Quantum bond vibrations in an acyclic C₁₁H₁₃⁺ skeleton

In a Su–Schrieffer–Heeger model without Coulomb terms, 10 π electrons in all, each of spin ½, move on 11 carbon atoms, bonded along 1–2–3–4–5–6–7, 3–10–11, 4–9, 5–8. The one-electron matrix h has −t on each of the 10 bonds, and each t is the coordinate of its own untruncated oscillator, with the potential (t − 1)²/κ and the quantum ω. In units of an unstrained bond's hopping, κ = 0.8 and ω = 0.2. Enclose the ground energy E, counted from the free oscillators' zero-point energy.

Bounds are rounded outwards (lower ones down, upper ones up), and both terms of a bond's energy are rounded so as to lower it. The tables' gaps come from the printed numbers.

At t = 1, det(x + h) = x(x − 1)²(x + 1)²(x³ − 4x − 2)(x³ − 4x + 2). The occupied Hückel levels are −2.214, −1.675, −1.000, −1.000, −0.539, which before rounding give −12.857. A Lewis structure that doubles 2–3, 4–9, 5–8, 6–7, 10–11, at t = 1.8, gives E ≤ −5·2.8 = −14.

At any geometry the electrons' energy is at least −tr|X| − μ, with X = h − μ, and tr|X| ≤ tr(A + XA⁻¹X)/2 for every matrix A > 0. That is quadratic in the t's, so H lies above a set of softened harmonic oscillators. For μ = 0 and a diagonal A, each atom adds −A/2. A bond gains −ct², with c the mean of 1/A on its two atoms, and its ground energy is −c/(1 − κc) + (ω/2)(√(1 − κc) − 1).
A = 2.2, as in McClelland's bound, gives E ≥ −11·1.1 − 10(0.7143 + 0.0203) = −19.446. Better, take A = 1.7 on the five atoms with one bond, 2.3 on the three atoms with two bonds and 2.6 on the three atoms with three bonds:
three bonds of type 1–2: c = 200/391, 1 − κc = 231/391, energy −0.8659 − 0.0232
two bonds of type 1–3: c = 215/442, 1 − κc = 135/221, energy −0.7963 − 0.0219
three bonds of type 2–3: c = 245/598, 1 − κc = 201/299, energy −0.6095 − 0.0181
two bonds of type 3–3: c = 5/13, 1 − κc = 9/13, energy −0.5556 − 0.0168
So E ≥ −(5·1.7 + 3·2.3 + 3·2.6)/2 − 3·0.8891 − 2·0.8182 − 3·0.6276 − 2·0.5724 = −18.9313.

From above, relaxing the bonds to t = 1 + κp, with p the bond order, moves the levels to −3.16, −2.53, −1.70, −1.69, −1.08, at an elastic cost of 3.746. From the unrounded levels, that determinant gives E ≤ −16.543, and mixing in states with one phonon and one electron–hole pair gives E ≤ −16.605 (20 ms). The unrounded levels' HOMO–LUMO gap goes from 0.539 to 1.076. The tables give upper minus lower bound relative to the upper bound's gain over Hückel, here 3.748. The choice A = |X|, with μ at the Fermi level, makes the inequality exact at one geometry. At the relaxed one its diagonal is 1.56, 2.10, 2.10, 2.34, 2.32, 2.07, 1.66, 1.54, 1.47, 2.10, 1.56. The first two rows are worked above, and each later bound is a separate certificate with a full matrix A.
A | E ≥ | gap
a number | −19.446 | 76%
by number of bonds | −18.9313 | 62%
|X| with every t ≈ 1.51 | −19.584 | 79%
|X| at the relaxed geometry | −16.903 | 8.0%
optimized (20 ms) | −16.884 | 7.4%

At the relaxed geometry the comparison potential touches the true one and is convex, so for classical nuclei that geometry is the global minimum (to 10⁻⁶ in energy). The optimized A leaves frequencies of 0.54, 0.54, 0.56, 0.58, 0.65, 0.71, 0.76, 0.78, 0.80, 0.82 times ω. Against the determinant it loses 0.341, 4.4% of that in the potential's minimum and 95.6% in zero-point energy, while the phonon admixture gains 0.062. Uncertified:
bonds | Hückel p | relaxed t | mean t in the lower bound
1–2, 10–11 | 0.83 | 1.69 | 1.68
2–3, 3–10 | 0.51 | 1.38 | 1.37
3–4 | 0.46 | 1.36 | 1.35
4–5 | 0.37 | 1.24 | 1.25
4–9 | 0.77 | 1.65 | 1.63
5–6 | 0.41 | 1.26 | 1.27
5–8 | 0.83 | 1.72 | 1.68
6–7 | 0.91 | 1.76 | 1.73

one change | range of relaxed t | E ≥, relaxed A | E ≥, optimized A | E ≤ | gap
ω = 0.03 | as above | −16.598 | −16.598 | −16.553 | 1.2%
ω = 0.3 | as above | −17.082 | −17.044 | −16.633 | 11%
ω = 0.5 | as above | −17.440 | −17.349 | −16.681 | 17%
ω = 1 | as above | −18.337 | −18.052 | −16.778 | 32%
κ = 0.1 | 1.04 to 1.09 | −13.369 | −13.368 | −13.321 | 10%
κ = 0.2 | 1.07 to 1.18 | −13.877 | −13.875 | −13.787 | 9.5%
κ = 0.3 | 1.10 to 1.28 | −14.384 | −14.379 | −14.253 | 9.0%
κ = 1.2 | 1.33 to 2.15 | −18.924 | −18.883 | −18.507 | 6.7%
κ = 1.5 | 1.38 to 2.44 | unstable | −20.386 | −19.942 | 6.3%